Temple's inequality by Wick ordering in two dimensions

(a) A particle in two dimensions has H = −∇² + V with V = x⁴/4 + 2y⁴ + 4x² + xy (ħ²/2m = 1). E₀ is its lowest energy. Enclose E₀ from the mean and variance of H in a Gaussian.
(b) As in (a), with V = x⁴/2 + 2y⁴ + 4x² + xy.
(c) As in (a), with V = 2x⁴ + 2y⁴ + 4x² + xy.

Bounds are rounded outwards (lower ones down, upper ones up), and energy variances are rounded up. Gaps and percentages come from the rounded numbers as printed.

(a) The ground state is unchanged by every reversal of coordinates that keeps V; let E₁ be the next such level. With V₀ = 4x² + 4y²,
  V − V₀ = (1/4)(x² − y²)² + (7/4)(y² − 8/7)² + (1/2)(xy + 1)² − 39/14
V₀'s first such excited state is the one that grows as x² times its Gaussian, at 2 + 2 + 4 + 4 = 12, so E₁ ≥ 12 − 39/14 > 46/5 = ρ. If E₁ ≥ ρ, then (H − E₀)(H − ρ) ≥ 0, so a state of mean energy η < ρ and variance σ² gives Temple's bounds η − σ²/(ρ − η) ≤ E₀ ≤ η.

If a Gaussian φ² gives x the variance α, the Wick powers :x²: = x² − α, :x³: = x³ − 3αx and :x⁴: = x⁴ − 6αx² + 3α² are orthogonal, with ⟨(:xⁿ:)²⟩ = n!αⁿ. Mixed powers are their products. In them, the constant term of Hφ/φ is η and the rest gives σ².

Take φ = e^(−x² − y²), with variances (1/4, 1/4). Then
  Hφ/φ = x⁴/4 + 2y⁴ + xy − 4y² + 4
    = (1/4):x⁴: + 2:y⁴: + (3/8):x²: + :xy: − :y²: + 219/64
  σ² = (1/4)²(3/32) + 2²(3/32) + (3/8)²(1/8) + (1/16) + (1/8) ≤ 0.586
with 64% of that from :y⁴:. So η = 219/64 and E₀ ≥ 219/64 − 0.586/(46/5 − 219/64) > 3.320.

So 3.320 ≤ E₀ ≤ 3.422, a gap of 3.0% of the zero-point energy (3.37). Numerically (uncertified) E₀ ≈ 3.3715. On the same scale the lower bound misses it by 1.5%, and the upper by 1.5%.

(b) With V₀ = 4x² + 4y²,
  V − V₀ = (1/2)(x² − y²)² + (3/2)(y² − 4/3)² + (xy + 1/2)² − 35/12
V₀'s first such excited state is the one that grows as x² times its Gaussian, at 2 + 2 + 4 + 4 = 12, so E₁ ≥ 12 − 35/12 > 9 = ρ.

Take φ = e^(−x² − y²), with variances (1/4, 1/4). Then
  Hφ/φ = x⁴/2 + 2y⁴ + xy − 4y² + 4
    = (1/2):x⁴: + 2:y⁴: + (3/4):x²: + :xy: − :y²: + 111/32
  σ² = (1/2)²(3/32) + 2²(3/32) + (3/4)²(1/8) + (1/16) + (1/8) ≤ 0.657
with 57% of that from :y⁴:. So η = 111/32 and E₀ ≥ 111/32 − 0.657/(9 − 111/32) > 3.349.

So 3.349 ≤ E₀ ≤ 3.469, a gap of 3.5% of the zero-point energy (3.41). Numerically (uncertified) E₀ ≈ 3.4128. On the same scale the lower bound misses it by 1.9%, and the upper by 1.6%.

(c) With V₀ = 4x² + 4y²,
  V − V₀ = 2(x² − y²/4)² + (15/8)(y² − 16/15)² + (xy + 1/2)² − 143/60
V₀'s first such excited state is the one that grows as x² times its Gaussian, at 2 + 2 + 4 + 4 = 12, so E₁ ≥ 12 − 143/60 > 48/5 = ρ.

Take φ = e^(−3x²/2 − y²), with variances (1/6, 1/4). Then
  Hφ/φ = 2x⁴ + 2y⁴ − 5x² + xy − 4y² + 5
    = 2:x⁴: + 2:y⁴: − 3:x²: + :xy: − :y²: + 89/24
  σ² = 2²(1/54) + 2²(3/32) + 3²(1/18) + (1/24) + (1/8) ≤ 1.12
with 45% of that from :x²:. So η = 89/24 and E₀ ≥ 89/24 − 1.12/(48/5 − 89/24) = 42641/12120 > 3.518.

Take φ = e^(−5x²/4 − y²), with variances (1/5, 1/4). Then
  Hφ/φ = 2x⁴ + 2y⁴ − 9x²/4 + xy − 4y² + 9/2
    = 2:x⁴: + 2:y⁴: + (3/20):x²: + :xy: − :y²: + 733/200
  σ² = 2²(24/625) + 2²(3/32) + (3/20)²(2/25) + (1/20) + (1/8) ≤ 0.706
with 53% of that from :y⁴:. So η = 733/200 and E₀ ≥ 733/200 − 0.706/(48/5 − 733/200) > 3.546.

So 3.546 ≤ E₀ ≤ 3.665, a gap of 3.3% of the zero-point energy (3.61). Numerically (uncertified) E₀ ≈ 3.6130. On the same scale the lower bounds 3.518 and 3.546 miss it by 2.6% and 1.9%, and the upper bounds 3.709 and 3.665 by 2.7% and 1.4%.